Which solvable potential comes closest to the smeared Cornell potential for bottomonium?

In the continuum in three dimensions, H = −0.2∇² + V(r), in GeV and GeV⁻¹, for two quarks of mass 5, with V(r) = −0.6 erf(0.5r)/r + 0.18r. With n radial nodes, bound the levels (n = 0, ℓ = 0), (n = 0, ℓ = 1), (n = 0, ℓ = 2) and (n = 1, ℓ = 1) by pointwise comparison with solvable potentials. Errors, in brackets, are relative to the kinetic energy.

Bounds are rounded outwards (lower ones down, upper ones up). Errors and the gap come from the printed numbers.

Let U be V plus the centrifugal term. If U − W ≥ c everywhere, min–max puts each level above c plus W's level, and U − W ≤ c puts it below. Each c is proved in interval arithmetic, for rounded parameters. Only some of the forms tried are listed. On each side the last is the best, leaving aside any that barely improves on a simpler one. Errors are measured from the middle of the node count's interval.

For n = 0, ℓ = 0, U = −0.6 erf(0.5r)/r + 0.18r, and a validated node count gives 0.15632 < E < 0.15633, with a kinetic energy near 0.175.
- The Coulomb form, W = 0.2[s(s − 1)/r² − b/r], has the level 0.2[−b²/(2n + 2s)²]. With s = 1 and b = 1.68: W = −0.336/r and U − W ≥ 0.194, tightest at r ≈ 1.2. Adding 0.2[−(1.68/2)²] ≈ −0.1411 gives E ≥ 0.052 (60%).
- The Pöschl–Teller form, W = 0.2[α²s(s − 1)/sinh²(αr) − α²b(b + 1) sech²(αr)], has the level 0.2[−α²(b − s − 2n)²] if b > s + 2n. With α = 0.39, s = 0.96 and b = 4.74: W = −0.001168128/sinh²(0.39r) − 0.827655192 sech²(0.39r) and U − W ≥ 0.58381, tightest at r ≈ 0.60 and 2.0. Adding 0.2[−(0.39·3.78)²] ≈ −0.43465 gives E ≥ 0.1491 (4.1%).
- From below, the search found no gain from moving s away from 1 in the Coulomb form.
- The oscillator form, W = 0.2[s(s − 1)/r² + b²r²], has the level 0.2[b(4n + 2s + 1)]. With s = 1 and b = 0.623: W = 0.0776258r² and U − W ≤ −0.1888, tightest at r ≈ 1.6. Adding 0.2[0.623·3] ≈ 0.3738 gives E ≤ 0.185 (16%).
- From above, the search found no gain from moving s away from 1 in the oscillator form.
The gap is 21%. This is how far the two best curves lie from U:
r | 0.38 | 0.8 | 1.4 | 2.2 | 3
probability inside r | 2% | 15% | 50% | 86% | 98%
Pöschl–Teller, below | 0.0126 | 0.0026 | 0.0040 | 0.0010 | 0.0288
oscillator, above | 0.0885 | 0.0382 | 0.0018 | 0.0310 | 0.1631

For n = 0, ℓ = 1, U = −0.6 erf(0.5r)/r + 0.18r + 0.4/r², and a validated node count gives 0.38559 < E < 0.38560, with a kinetic energy near 0.251.
- Coulomb, with s = 2 and b = 4.28: W = 0.4/r² − 0.856/r and U − W ≥ 0.5331, tightest at r ≈ 1.9. Adding 0.2[−(4.28/4)²] ≈ −0.2290 gives E ≥ 0.304 (33%).
- Pöschl–Teller, with α = 0.28, s = 1.91 and b = 7.88: W = 0.027253408/sinh²(0.28r) − 1.097198592 sech²(0.28r) and U − W ≥ 0.94115, tightest at r ≈ 1.3 and 2.8. Adding 0.2[−(0.28·5.97)²] ≈ −0.55885 gives E ≥ 0.3823 (1.3%).
- Oscillator, with s = 2 and b = 0.529: W = 0.4/r² + 0.0559682r² and U − W ≤ −0.1149, tightest at r ≈ 2.2. Adding 0.2[0.529·5] ≈ 0.5290 gives E ≤ 0.415 (12%).
- The trigonometric Rosen–Morse form, W = 0.2[s(s − 1)α²/sin²(αr) − bα cot(αr)], has the level 0.2[−b²/(2n + 2s)² + α²(n + s)²] inside a wall at π/α. With α = 0.49, s = 2.64 and b = 4.86: W = 0.207907392/sin²(0.49r) − 0.47628 cot(0.49r) and U − W ≤ 0.2307, tightest at r ≈ 1.2 and 2.8. Adding 0.2[1.2936² − (4.86/5.28)²] ≈ 0.1652 gives E ≤ 0.396 (4.1%).

For n = 0, ℓ = 2, U = −0.6 erf(0.5r)/r + 0.18r + 1.2/r², and a validated node count gives 0.58381 < E < 0.58382, with a kinetic energy near 0.313.
- Coulomb, with s = 3 and b = 7.36: W = 1.2/r² − 1.472/r and U − W ≥ 0.8172, tightest at r ≈ 2.5. Adding 0.2[−(7.36/6)²] ≈ −0.3009 gives E ≥ 0.516 (22%).
- Pöschl–Teller, with α = 0.24, s = 2.87 and b = 9.8: W = 0.061826688/sinh²(0.24r) − 1.2192768 sech²(0.24r) and U − W ≥ 1.1345, tightest at r ≈ 1.8 and 3.2. Adding 0.2[−(0.24·6.93)²] ≈ −0.55325 gives E ≥ 0.5812 (0.84%).
- Oscillator, with s = 3 and b = 0.462: W = 1.2/r² + 0.0426888r² and U − W ≤ −0.0346, tightest at r ≈ 2.8. Adding 0.2[0.462·7] ≈ 0.6468 gives E ≤ 0.613 (9.3%).
- Trigonometric Rosen–Morse, with α = 0.36, s = 3.94 and b = 8.66: W = 0.300246912/sin²(0.36r) − 0.62352 cot(0.36r) and U − W ≤ 0.42823, tightest at r ≈ 1.8 and 3.3. Adding 0.2[1.4184² − (8.66/7.88)²] ≈ 0.16082 gives E ≤ 0.5891 (1.7%).

For n = 1, ℓ = 1, U = −0.6 erf(0.5r)/r + 0.18r + 0.4/r², and a validated node count gives 0.71920 < E < 0.71921, with a kinetic energy near 0.347.
- Coulomb, with s = 2 and b = 7.26: W = 0.4/r² − 1.452/r and U − W ≥ 0.8091, tightest at r ≈ 2.5. Adding 0.2[−(7.26/6)²] ≈ −0.2928 gives E ≥ 0.516 (59%).
- Pöschl–Teller, with α = 0.24, s = 1.91 and b = 10.2: W = 0.020022912/sinh²(0.24r) − 1.3160448 sech²(0.24r) and U − W ≥ 1.16634, tightest at r ≈ 3.9. Adding 0.2[−(0.24·6.29)²] ≈ −0.45578 gives E ≥ 0.7105 (2.5%).
- Oscillator, with s = 2 and b = 0.413: W = 0.4/r² + 0.0341138r² and U − W ≤ 0.0443, tightest at r ≈ 3.3. Adding 0.2[0.413·9] ≈ 0.7434 gives E ≤ 0.788 (20%).
- Trigonometric Rosen–Morse, with α = 0.39, s = 2.85 and b = 6.72: W = 0.16038945/sin²(0.39r) − 0.52416 cot(0.39r) and U − W ≤ 0.4411, tightest at r ≈ 1.2 and 4.0. Adding 0.2[1.5015² − (6.72/7.7)²] ≈ 0.2986 gives E ≤ 0.740 (6.0%).

By these comparisons, the step from (n = 0, ℓ = 2) up to (n = 1, ℓ = 1) is between 0.121 and 0.159, which proves their order.